Density-matrix conditions for a seven-site cluster with 16 bonds in the Hubbard model

The seven sites have one orbital each, and the 16 bonds are 1–2–…–7, 1–3, 1–4, 1–5, 1–6, 1–7, 2–7, 3–6, 3–7, 4–6 and 4–7. The Hamiltonian is H = −t Σ hᵢⱼ + U Σ nᵢ↑nᵢ↓, where hᵢⱼ = Σσ (c†ᵢσ cⱼσ + h.c.) hops along a bond. Here t = −1 and U = 4, so energies are in units of |t|.

We bound E₀, the lowest energy of this finite lattice model with five electrons and any spin, by minimizing ⟨H⟩ under conditions that every two-electron density matrix obeys. The dual solutions are verified in interval arithmetic.

Bounds are rounded outwards (lower ones down, upper ones up). Gaps, gains and their percentages come from the printed numbers.

The one-electron levels are −2, −1.484, −1 (twice), −0.283, 1 and 4.766, so five free electrons leave an open shell, with one in the two orbitals at −1. The best determinant found gives E₀ ≤ −5.935 and a Lanczos vector of spin 1/2 over 735 determinants gives E₀ ≤ −6.233, a correlation energy of 0.298.

Averaged over spin rotations and the eight permutations of the sites that preserve H, the one- and two-electron density matrices have 156 distinct entries, which fix ⟨H⟩ and are tied by ⟨Σnᵢ⟩ = 5 and ⟨c†c(Σnᵢ − 5)⟩ = 0. Condition D asks for ⟨A†A⟩ ≥ 0 for every combination A of products cc, which gives blocks of 28 singlet and 21 triplet pairs. Alone, it lets all 10 electron pairs take the ground state of two electrons with the one-body terms divided by 4. That energy is at least −0.8954 for a singlet and −0.8710 for a triplet, so E₀ ≥ 10×(−0.8954) = −8.9540. This puts 4.20 electrons in one orbital.

Q does the same for c†c†, and G for c†c less a constant, with 49 charge and 49 spin operators. T1 and T2 ask for ⟨A†A + AA†⟩ ≥ 0 with A made of ccc or of c†cc, in which three-electron terms cancel; T2 has 343 spin-½ and 147 spin-3/2 operators. Symmetry splits the blocks further.

conditions | largest block | seconds | E₀ ≥ | gap/correlation energy
DQ | 11 | 0.07 | −6.898 | 223%
DG | 15 | 0.1 | −6.571 | 113%
DQG | 15 | 0.1 | −6.517 | 95%
DQG + T1 | 30 | 0.2 | −6.412 | 60%
DQG + T2 terms within a bond | 30 | 0.2 | −6.517 | 95%
DQG + T2 terms on any two sites | 39 | 0.3 | −6.509 | 93%
DQG + T1 + T2 | 93 | 1.9 | −6.335 | 34%
DQG at Sᶻ = ½, without the spin average | 29 | 0.7 | −6.484 | 84%

The optima found violate the missing conditions by these lowest eigenvalues, for A with a unit vector of coefficients over distinct products of spin orbitals.

optimum | Q (singlet, triplet) | G (charge, spin) | T1 (spin ½, 3/2) | T2 (spin ½, 3/2)
D | −1.2, −1.2 | −1.2, −6.3 | −1.4, −1.4 | −6.3, −6.3
DQ | imposed | −0.17, −0.19 | −0.11, −0.083 | −0.29, −0.27
DG | −0.070, ≥ 0 | imposed | −0.099, ≥ 0 | −0.12, −0.063
DQG | imposed | imposed | −0.053, ≥ 0 | −0.079, −0.061
DQG + T1 | imposed | imposed | imposed | −0.042, −0.029

A most violated T2 operator at the DQG optimum has 0.2%, 58.2% and 41.6% of its weight on one, two and three sites. Of the 0.182 that T1 and T2 gain together, T1 alone brings 58% and T2 within bonds 0%. Taking one block out of DQG lowers its unrounded bound by 0.857 for D's singlets, 0.178 for G's spin block, 0.054 for Q's singlets, 0.033 for D's triplets and 0.011 for G's charge block, and by under 0.001 for Q's triplets. Some of the uncertified optimal moments compare with the symmetry-averaged trial state's as follows.

moment | DQ | DQG | all five | trial state
⟨n₁⟩ | 0.777 | 0.727 | 0.692 | 0.687
⟨n₂⟩ | 0.658 | 0.626 | 0.591 | 0.558
⟨n₃⟩ | 0.727 | 0.756 | 0.782 | 0.799
⟨n₁↑n₁↓⟩ | 0.013 | 0.008 | 0.005 | 0.001
⟨n₂↑n₂↓⟩ | 0.007 | 0.010 | 0.013 | 0.016
⟨n₃↑n₃↓⟩ | 0.006 | 0.014 | 0.023 | 0.030
⟨h₁₂⟩ | −0.831 | −0.658 | −0.610 | −0.571
⟨h₁₃⟩ | −0.164 | −0.189 | −0.175 | −0.173
⟨h₂₃⟩ | −0.557 | −0.570 | −0.576 | −0.602
⟨h₃₄⟩ | −0.570 | −0.493 | −0.467 | −0.451
⟨h₃₇⟩ | −0.141 | −0.268 | −0.365 | −0.402
⟨S₁·S₂⟩ | −0.198 | −0.050 | 0.003 | 0.015
⟨S₁·S₃⟩ | 0.043 | −0.059 | −0.044 | −0.009
⟨S₂·S₃⟩ | −0.045 | −0.074 | −0.029 | 0.015
⟨S₃·S₄⟩ | −0.133 | −0.064 | −0.135 | −0.278
natural occupation 2 | 1.319 | 1.131 | 1.042 | 1.000
natural occupation 3 | 0.797 | 0.889 | 0.964 | 1.000
natural occupation 4 | 0.797 | 0.889 | 0.964 | 0.989

As U varies, the first three rungs give these lower bounds. A dash marks a correlation energy that is too small to divide by.

U | best determinant | trial spin | E₀ ≤ | DQ | DG | DQG | last gap/correlation energy
−4 | −12.839 | 1/2 | −13.237 | −42.129 | −14.610 | −14.602 | 343%
1 | −7.082 | 1/2 | −7.168 | −7.350 | −7.221 | −7.214 | 53%
2 | −6.494 | 1/2 | −6.660 | −7.079 | −6.860 | −6.804 | 87%
4 | −5.935 | 1/2 | −6.233 | −6.898 | −6.571 | −6.517 | 95%
8 | −5.766 | 3/2 | −5.908 | −6.784 | −6.396 | −6.340 | 304%
16 | −5.766 | 5/2 | −5.766 | −6.719 | −6.306 | −6.253 | –